Ground state of a quantum graph with one independent loop and six Dirichlet ends

The wires are AB, BC, BD, CK, DE, DF, DG, FH, FI, HK, IJ, CO, EO, EO, HO, IO, KO of length 1. On each, the Hamiltonian is −d²/dx². At an end marked O, ψ = 0. At the vertices A to K, ψ is continuous and its outgoing slopes add up to zero. Bound the lowest level λ₁.

Bounds are rounded outwards (lower ones down, upper ones up), and the tabulated energies are rounded up. Gaps come from the printed bounds.

The total length is 17, and cutting AB, DG or IJ would isolate a part from O, so rearrangement onto an interval with one free end gives λ₁ ≥ π²/1156 ≥ 0.00853.

The torsion function w solves −w″ = 1. Its vertex values, named after the vertices, obey Σ(own − neighbour's)/ℓ = Σℓ/2, summed over a vertex's wires, of lengths ℓ:

2A − 2B = 1
−2A + 6B − 2C − 2D = 3
−2B + 6C − 2K = 3
−B + 4D − E − F − G = 2
−2D + 6E = 3
−2D + 6F − 2H − 2I = 3
−2D + 2G = 1
−2F + 6H − 2K = 3
−2F + 6I − 2J = 3
−2I + 2J = 1
−2C − 2H + 6K = 3

So (A, B, C, D, E, F, G, H, I, J, K) = (2203, 1980, 1214, 1854, 841, 1626, 2077, 1096, 1259, 1482, 993)/446.

wire | ℓ | w, with x from the first end | maximum | ∫w | ∫w²
AB | 1 | 2203/446 − x²/2 | 4.939 at A | 4.773 | 22.80
BC | 1 | 990/223 − 543x/446 − x²/2 | 4.439 at B | 3.664 | 13.67
BD | 1 | 990/223 + 97x/446 − x²/2 | 4.463 at x = 97/446 | 4.382 | 19.21
CK | 1 | 607/223 + x/223 − x²/2 | 2.722 at x = 1/223 | 2.558 | 6.56
DE | 1 | 927/223 − 395x/223 − x²/2 | 4.157 at D | 3.105 | 10.07
DF | 1 | 927/223 − 5x/446 − x²/2 | 4.157 at D | 3.985 | 15.90
DG | 1 | 927/223 + x − x²/2 | 4.657 at G | 4.490 | 20.18
FH | 1 | 813/223 − 307x/446 − x²/2 | 3.646 at F | 3.135 | 9.95
FI | 1 | 813/223 − 72x/223 − x²/2 | 3.646 at F | 3.318 | 11.06
HK | 1 | 548/223 + 60x/223 − x²/2 | 2.494 at x = 60/223 | 2.425 | 5.89
IJ | 1 | 1259/446 + x − x²/2 | 3.323 at J | 3.156 | 9.98
CO | 1 | 607/223 − 991x/446 − x²/2 | 2.722 at C | 1.444 | 2.70
EO | 1 | 841/446 − 309x/223 − x²/2 | 1.886 at E | 1.026 | 1.35
EO | 1 | 841/446 − 309x/223 − x²/2 | 1.886 at E | 1.026 | 1.35
HO | 1 | 548/223 − 873x/446 − x²/2 | 2.457 at H | 1.312 | 2.23
IO | 1 | 1259/446 − 518x/223 − x²/2 | 2.823 at I | 1.495 | 2.90
KO | 1 | 993/446 − 385x/223 − x²/2 | 2.226 at K | 1.197 | 1.85

For a positive function, the least value of −w″/w is a lower bound (Barta), so λ₁ ≥ 1/max w ≥ 0.2024. As a trial state, w gives λ₁ ≤ ∫w/∫w² ≈ 46.49/157.7, at most 0.2949.

Grounding one more vertex (ψ = 0 there) gives a lowest level of at most λ₂. The new torsion function peaks at 3.582 for A, 2.785 for B, 3.760 for C, 37/16 for D, 4.306 for E, 3.701 for F, 3.785 for G, 4.314 for H, 4.483 for I, 4.727 for J and 4.200 for K. With D grounded it has A = 37/16, B = 29/16, C = 13/8, E = 1/2, F = 13/8, G = 1/2, H = 25/16, I = 29/16, J = 37/16, K = 25/16 and peaks at A and at J, so Barta gives λ₂ ≥ 0.432.

With more digits, the energy of w is 46.4895/157.660 ≈ 0.29487, and its variance is 17/157.660 − 0.29487² ≈ 0.02088. Temple's bound is 0.29487 − 0.02088/(0.432 − 0.29487), so λ₁ ≥ 0.1426, no better than Barta's 0.2024. Each further step solves −v″ = w and replaces w by v. The table gives its energy and variance, and Temple's bound both with λ₂ ≥ 0.432 and with λ₂ ≥ 0.666, which an exact count of levels proves.

step | upper | variance | lower, with 0.432 | with 0.666 | smaller gap/upper | time so far
1 | 0.2949 | 0.02088 | 0.1426 | 0.2386 | 19% | <1 ms
2 | 0.2857 | 0.000484 | 0.2823 | 0.2844 | 0.46% | 3 ms
3 | 0.285023 | 4.9×10⁻⁵ | 0.28468 | 0.28489 | 0.047% | 7 ms
4 | 0.2849333 | 7.2×10⁻⁶ | 0.284884 | 0.284914 | 0.0068% | 9 ms